A wire network of eight cells at flux 1/8 per square

· · 1 · · · ·
· · 1 · · · ·
2 2 3 4 5 6 7
2 2 · 8 · · ·

Equal digits mark the unit squares of one cell, and thin wires follow the cells' outlines. With f = 1/8 flux quanta per square, bound the lowest eigenvalue λ of (−i d/ds − a)², where a is the vector potential along a wire and junctions are Kirchhoff. In a superconductor, λ sets the Little–Parks shift of Tc.

Bounds are rounded outwards (lower ones down, upper ones up). Percentages come from the printed bounds.

From the picture's lower left corner, the junctions are at A(2, 2), B(3, 2), C(4, 2), D(5, 2), E(6, 2), F(2, 1), G(3, 1), H(4, 1), I(5, 1), J(6, 1). A ring of length P whose flux is δ from an integer costs at least (2πδ/P)². Share out each wire's kinetic energy among rings:

cells enclosed | wires | P | flux | level | share | share×level ≥
1 | AB AB′ | 6 | 1/4 | π²/144 | 1/2 | 0.0342
2 | AF AF′ | 8 | 1/2 | π²/64 | 1/3 | 0.0514
5 | CD CH DI HI | 4 | 1/8 | π²/256 | 1/3 | 0.0128
6 | DE DI EJ IJ | 4 | 1/8 | π²/256 | 1/6 | 0.0064
7 | EJ EJ′ | 4 | 1/8 | π²/256 | 1/2 | 0.0192
8 | GH GH′ | 4 | 1/8 | π²/256 | 1/3 | 0.0128
2, 3 | AB AF′ BG FG | 10 | 5/8 | 9π²/1600 | 1/3 | 0.0185
4, 8 | BC BG CH GH′ | 6 | 1/4 | π²/144 | 1/6 | 0.0114
6, 7 | DE DI EJ′ IJ | 6 | 1/4 | π²/144 | 1/3 | 0.0228
1, 3, 4 | AB′ AF BC CH FG GH | 10 | 1/2 | π²/100 | 1/3 | 0.0328
3, 4, 5 | AB AF BC CD DI FG GH HI | 8 | 3/8 | 9π²/1024 | 1/6 | 0.0144
5, 6, 7 | CD CH DE EJ′ HI IJ | 8 | 3/8 | 9π²/1024 | 1/6 | 0.0144
4, 5, 6, 8 | BC BG CD DE EJ GH′ HI IJ | 10 | 1/2 | π²/100 | 1/3 | 0.0328

No wire's shares may exceed 1 in all, and each wire collects share×level from every ring through it. The phase θ is for later.

wire | cells beside it | ℓ | θ = 2πf∫x dy | share used | cost per probability
AB | 1, 3 | 1 | 0 | 1 | 0.0342 + 0.0185 + 0.0144 = 0.0671
AB′ | 1 | 5 | −π/2 | 5/6 | 0.0342 + 0.0328 = 0.0670
AF | 2, 3 | 1 | −π/2 | 5/6 | 0.0514 + 0.0328 + 0.0144 = 0.0986
AF′ | 2 | 7 | π/2 | 2/3 | 0.0514 + 0.0185 = 0.0699
BC | 4 | 1 | 0 | 1 | 0.0114 + 0.0328 + 0.0144 + 0.0328 = 0.0914
BG | 3, 4 | 1 | −3π/4 | 5/6 | 0.0185 + 0.0114 + 0.0328 = 0.0627
CD | 5 | 1 | 0 | 1 | 0.0128 + 0.0144 + 0.0144 + 0.0328 = 0.0744
CH | 4, 5 | 1 | −π | 1 | 0.0128 + 0.0114 + 0.0328 + 0.0144 = 0.0714
DE | 6 | 1 | 0 | 1 | 0.0064 + 0.0228 + 0.0144 + 0.0328 = 0.0764
DI | 5, 6 | 1 | −5π/4 | 1 | 0.0128 + 0.0064 + 0.0228 + 0.0144 = 0.0564
EJ | 6, 7 | 1 | −3π/2 | 1 | 0.0064 + 0.0192 + 0.0328 = 0.0584
EJ′ | 7 | 3 | −7π/4 | 1 | 0.0192 + 0.0228 + 0.0144 = 0.0564
FG | 3 | 1 | 0 | 5/6 | 0.0185 + 0.0328 + 0.0144 = 0.0657
GH | 4, 8 | 1 | 0 | 5/6 | 0.0128 + 0.0328 + 0.0144 = 0.0600
GH′ | 8 | 3 | π/4 | 5/6 | 0.0128 + 0.0114 + 0.0328 = 0.0570
HI | 5 | 1 | 0 | 1 | 0.0128 + 0.0144 + 0.0144 + 0.0328 = 0.0744
IJ | 6 | 1 | 0 | 1 | 0.0064 + 0.0228 + 0.0144 + 0.0328 = 0.0764

The cheapest wire bounds the whole, so λ ≥ 0.0564, set by DI and EJ′. From above, London's trial state has constant modulus. If its phase winds (0, 1, 0, 0, 0, 0, 0, 0) times around the cells, its loop currents 2πj obey Kirchhoff's equations, with lengths as resistances and winding − flux as the source:

6j₁ − j₃ = −1/4
8j₂ − j₃ = 1 − 1/2
−j₁ − j₂ + 4j₃ − j₄ = −1/8
−j₃ + 4j₄ − j₅ − j₈ = −1/8
−j₄ + 4j₅ − j₆ = −1/8
−j₅ + 4j₆ − j₇ = −1/8
−j₆ + 4j₇ = −1/8
−j₄ + 4j₈ = −1/8

Thus j ≈ (−0.04955, 0.05659, −0.04731, −0.07128, −0.06374, −0.05866, −0.04592, −0.04907), and Σj×(right side) ≈ 0.08268. Times 4π², over the total length 31, this gives λ ≤ 0.1053. The windings (0, 0, 0, 0, 0, 0, 0, 0) give the next-lowest value, 0.1262.

Solving on each wire gives an exact count. The levels below k² number Σ⌊kℓ/π⌋ plus the negative pivots of the Hermitian matrix with diagonal Σ cot kℓ and off-diagonals −Σexp(iθ)/sin kℓ.

Here every kℓ is below π, so only the pivots count.

k | pivots, A to J | count
0.316 | 5.36, 7.05, 7.71, 7.83, 5.51, 4.38, 5.13, 4.15, 4.17, 0.0031 | 0
0.3161 | 5.36, 7.04, 7.70, 7.83, 5.51, 4.38, 5.13, 4.15, 4.16, −0.00051 | 1

The count gives 0.099856 ≤ λ ≤ 0.099920. The rings reach 56% of that upper bound, and London's exceeds it by 5.4%.

The three methods at this and other fields:

flux f | rings' bound, best shares | λ | London's bound | windings
1/20 | 0.0106 | 0.0197 to 0.0198 | 0.0202 | (0, 0, 0, 0, 0, 0, 0, 0)
1/10 | 0.0380 | 0.0717 to 0.0718 | 0.0808 | (0, 0, 0, 0, 0, 0, 0, 0)
1/8 | 0.0583 | 0.099856 to 0.099920 | 0.106 | (0, 1, 0, 0, 0, 0, 0, 0)
1/5 | 0.0310 | 0.103 to 0.104 | 0.191 | (0, 1, 0, 0, 0, 0, 0, 0)
3/10 | 0.0662 | 0.113 to 0.114 | 0.303 | (1, 1, 0, 1, 0, 0, 0, 0)
2/5 | 0.0541 | 0.135 to 0.136 | 0.327 | (1, 2, 0, 1, 0, 1, 0, 0)
1/2 | 0.0576 | 0.0893 to 0.0894 | 0.355 | (1, 2, 0, 1, 0, 1, 0, 0)